⁴⁰Ar in the d3/2–f7/2 shell model with pairing and quadrupole forces, spin 5

⁴⁰Ar is modelled as two protons and six neutrons outside an inert ³²S core, in the finite basis of the orbits 0d3/2 and 0f7/2 at ε = 0 and 2.9 MeV. They interact only through isovector pairing of time-reversed states, with G = 0.3 MeV (so that a J = 0 pair in one orbit gains (j + ½)G), and the force −0.15 MeV·(r₁r₂/b²)² P₂(cos θ₁₂) between distinct nucleons, for oscillator orbitals of length b. Bound E, the lowest of the 671 levels with spin I = 5 and either parity.

Bounds are rounded outwards (lower ones down, upper ones up). Gaps come from the printed numbers.

Diagonal elements of the interaction V, in MeV:
d3/2–d3/2, J = 0…3: −0.97, −0.07, 0.22, −0.07
d3/2–f7/2, J = 2…5: −0.34, 0.11, 0.29, −0.16 (T = 0) and −0.34, 0.11, 0.29, −0.16 (T = 1)
f7/2–f7/2, J = 0…7: −1.92, −0.59, −0.34, −0.03, 0.24, 0.38, 0.24, −0.34
Between J = 0 pairs in d3/2, f7/2, V ≈ [−0.97, −0.85; −0.85, −1.92].

Average over all determinants of protons (d3/2)², neutrons (d3/2)⁴ (f7/2)². Pair counts times means of the unrounded V, isospin 0 then 1, are 5·(−0.073) + 10·0.022 for d3/2–d3/2 and 1·0.060 for f7/2–f7/2, with a mean of 0 for the other 12 pairs. With Σε = 5.8, this centroid, taken without regard to spin, is 5.72.

H is the sum over 28 pairs of V + (ε₁ + ε₂)/7, whose lowest eigenvalues, with their (J, T), are at least −1.882 (0⁺, 1), −0.181 (0⁺, 1), −0.074 (1⁺, 0) and −0.074 (3⁺, 0). So E ≥ 28·(−1.882) ≥ −52.70. By Yang's bound one pair state holds at most 8·18/(2·24) = 3 pairs, so filling the multiplets gives E ≥ 9·(−1.882) + 9·(−0.181) + 9·(−0.074) + 1·(−0.074) ≥ −19.31.

Minimizing ⟨H⟩ over two-body density matrices that obey necessary conditions gives a lower bound. Coupled to good angular momentum, the matrix has 24 entries, with ⟨I²⟩ = 30 (which fixes the spin only on average) and ⟨T²⟩ ≥ 6. D, Q and G require ⟨O†O⟩ ≥ 0 for O = aa, a†a† and a†a, and T1 and T2 require ⟨O†O + OO†⟩ ≥ 0 for a†a†a† and a†a†a, in blocks labelled by the rank, parity and isospin of O. Where a row's optimum clearly violates a block not yet imposed, one is named. The last row gives up isospin averaging, to fix exactly Z = 2 valence protons.
conditions | blocks, largest size | E ≥ | gap | violated eigenvalue | time
D | 16, 2 | −27.85 | 1383% | G(1⁺, 0): −3.5 | 8 ms
DQ | 32, 2 | −26.80 | 1340% | G(1⁺, 0): −2.6 | 10 ms
DG | 40, 2 | 1.44 | 173% | T2(1/2⁺, 1/2): −0.12 | 20 ms
DQG | 56, 2 | 1.44 | 173% | T2(1/2⁺, 1/2): −0.12 | 30 ms
+T1 | 89, 7 | 1.48 | 171% | T2(1/2⁺, 1/2): −0.11 | 70 ms
+T2 | 128, 20 | 2.61 | 124% | – | 0.2 s
+sharp Z | 142, 40 | 3.15 | 102% | – | 0.7 s
From above, diagonalization in the better parity sector (1,495 states, 50 ms) gives 5.62. So 3.15 ≤ E ≤ 5.62 MeV, with the lower bound from the +sharp Z row, whose own certificate isn't printed. Gaps to that upper bound are shares of 2.42 MeV, the depth of V's lowest eigenvalue.

In the trial state, the DQG certificate's squares make up its gap of 4.18 MeV (G 84%, D 16%). Of its 24 G blocks, these matter most. Listed, from unrounded values, are the lowest eigenvalue at the DQ optimum, the MeV lost if the block is dropped, its squares' value in the trial state, and the main transitions in its leading square.
block | eigenvalue | loss | value | transitions
(2⁻, 0) | −1.27 | 1.8 | 0.04 | 99% f7/2→d3/2
(3⁺, 0) | −2.56 | 1.3 | 0.83 | 56% d3/2→d3/2, 44% f7/2→f7/2
(1⁺, 0) | −2.57 | 0.63 | 0.15 | 90% d3/2→d3/2, 10% f7/2→f7/2
(5⁻, 0) | −1.05 | 0.58 | 0.44 | 97% f7/2→d3/2
(4⁻, 0) | −1.06 | 0.47 | 0.50 | 86% f7/2→d3/2, 14% d3/2→f7/2
(2⁻, 1) | −0.19 | 0.20 | 0.24 | 100% f7/2→d3/2
(7⁺, 0) | −0.40 | 0.14 | 0.37 | 100% f7/2→f7/2
(3⁻, 0) | −1.12 | 0.12 | 0.17 | 84% f7/2→d3/2, 16% d3/2→f7/2

The orbits' occupations (uncertified), and the number of pairs in the fullest J = 0 isotriplet:
optimum | d3/2 | f7/2 | pairs
DQ | 4.00 | 4.00 | 17.47
DQG | 4.86 | 3.14 | 2.60
+T1 | 4.86 | 3.14 | 2.61
+T2 | 5.63 | 2.37 | 2.40
diagonalization | 4.92 | 3.08 | 1.82

The lowest level of each of these spins, with the same H, has these two lower bounds and upper bound:
I | DQG | +T2, proton number fixed exactly | E ≤
0 | 1.05 | 2.00 | 2.06
1 | 1.07 | 2.06 | 5.37
2 | 1.10 | 2.20 | 3.34
3 | 1.16 | 2.42 | 5.37
4 | 1.27 | 2.74 | 4.41
5 | 1.44 | 3.15 | 5.62
6 | 1.66 | 3.66 | 4.46
These figures can't order I = 1 against I = 0. Above the I = 0 level, I = 2 lies at 0.14 to 1.34, I = 4 lies at 0.68 to 2.41 and I = 6 lies at 1.60 to 2.46 MeV, and I = 3 and 5 lie above it too. A mixture of the I = 0 and 6 trial states has the same ⟨I²⟩ as I = 5 and an energy of at most 3.78, so no further positivity condition could lift that spin's bound above that energy.